Lowest energy at 1 flux quantum per cell in a rectangular lattice with plane group pm

A spinless charge in the infinite plane has H = (−i∇ − A)² + V, with

V = −0.3 C₁ + 0.3 C₂ − 0.4 C₃
C₁ = cos y
C₂ = sin y
C₃ = cos x sin y

The coordinates are the phases bᵢ·r of the cell's reciprocal basis, so ∇² = ∂x² + 1.5∂y², with energies in units of ħ²b₁²/2m. Reciprocal vectors G = (h, j) have integer entries, and |G|² = h² + 1.5j². Lengths are in units of 1/b₁. The field B = curl A is uniform, and B times the cell's area is 2π × 1. Bound the bottom E₀ of the spectrum.

Bounds are rounded outwards (lower ones down, upper ones up) unless marked ≈, and the factors exp(−X/2) and √(1 − exp(−X)) below are rounded up. Percentages come from the printed numbers.

The cell's area is 4π²/√1.5, so B ≈ 0.19492, and without V the Landau levels are (2n + 1)B. Term by term V ≥ −(0.3×1 + 0.3×1 + 0.4×1) = −1, and subdividing the cell proves V ≥ v = −0.762. Hence E₀ ≥ B + v ≥ −0.568. By the diamagnetic inequality, E₀ is also at least its value with no field, which plane waves put above −0.076. To mix the two, let K = (−i∇ − A)² ≥ B and write H = 0.4K + (0.6K + V). The bracket is at least the bottom of −0.6∇² + V, which plane waves put above −0.123. So E₀ ≥ 0.4B − 0.123 ≥ −0.046, better than either.

Let P project on the lowest Landau level. It turns a wave exp(iG·r) into exp(−X/2) times a unitary, with X = |G|²/2B. These are the waves of V and V²:

wave | G² | sum of coefficients' sizes ≤ | X | exp(−X/2) ≤
C₁ | 1.5 | 1 | 3.848 | 0.147
C₂ | 1.5 | 1 | 3.848 | 0.147
C₃ | 2.5 | 1 | 6.41 | 0.041
C₄ = cos x | 1 | 1 | 2.565 | 0.278
C₅ = cos 2x | 4 | 1 | 10.3 | 0.006
C₆ = cos 2y | 6 | 1 | 15.4 | 0.001
C₇ = sin 2y | 6 | 1 | 15.4 | 0.001
C₈ = cos x cos 2y | 7 | 1 | 18.0 | 0.001
C₉ = cos x sin 2y | 7 | 1 | 18.0 | 0.001
C₁₀ = cos 2x cos 2y | 10 | 1 | 25.7 | 0.001

So ‖PVP‖ ≤ 0.3×0.147 + 0.3×0.147 + 0.4×0.041 = 0.1046. Each wave leaks out of the level with amplitude √(1 − exp(−X)), so the squared coupling to higher levels is at most (0.3×0.99 + 0.3×0.99 + 0.4×1)² ≤ 0.989. It's also at most ‖PV²P‖, and
V² = 0.13 − 0.12 C₄ + 0.04 C₅ − 0.04 C₆ − 0.09 C₇ + 0.12 C₈ + 0.12 C₉ − 0.04 C₁₀
makes that at most 0.13 + 0.12×0.278 + 0.04×0.006 + 0.04×0.001 + 0.09×0.001 + 0.12×0.001 + 0.12×0.001 + 0.04×0.001 ≤ 0.165. The two blocks of H are at least B − 0.1046 ≥ 0.0903 and 3B + v ≥ −0.1773. The 2×2 matrix with that diagonal and squared coupling 0.165 gives E₀ ≥ −0.472, which is no improvement. From above, the level's Gaussian state damps each wave by exp(−X). Centred at (1, 5/3)π, where C₁ ≈ 0.50, C₂ ≈ −0.87 and C₃ ≈ 0.87, it gives E₀ ≤ 0.186.

The unitaries for (1, 0) and (0, 1) commute up to exp(±2πi × 1), so they reduce to plain phases exp(iθ₁) and exp(iθ₂). Now let P keep N levels. At each θ, Ritz's method gives an upper bound. Any E < (2N + 1)B + v is a lower one if no eigenvalue falls below it on subtracting [PV²P − (PVP)²]/[(2N + 1)B + v − E] (Schur). The best state's energy is stationary in θ, so a grid of half-spacing δ misses it by at most ½Σ|V(G)|(|h| + |j|)²δ² ≈ 1.01δ², an allowance that the lower bounds include.

N | (2N + 1)B + v | E₀ ≥ | E₀ ≤ | width/(B − E₀) | allowance for θ | time
1 | −0.18 | −0.453 | 0.122 | 403% | 0.0034 | 0.9 s
2 | 0.21 | −0.229 | 0.121 | 245% | 0.0034 | 0.7 s
4 | 0.99 | −0.003 | 0.076 | 55% | 0.00038 | 1.8 s
8 | 2.55 | 0.0475 | 0.0560 | 6.0% | 4.2×10⁻⁵ | 3.1 s
32 | 11.91 | 0.0488 | 0.0523 | 2.5% | 0.0034 | 1.8 s

So 0.0488 ≤ E₀ ≤ 0.0523, and the lattice lowers the energy by between 0.1426 and 0.1462. The table's percentages take B − E₀ as 0.1426. The lowest level's upper bound alone finds 51% of the proved 0.1426. At other fields:

flux quanta | B | E₀ | B − E₀
0 | 0 | [−0.076, −0.075] | [0.075, 0.076]
1 | 0.19492 | [0.0488, 0.0523] | [0.1426, 0.1462]
2 | 0.3898 | [0.167, 0.168] | [0.221, 0.223]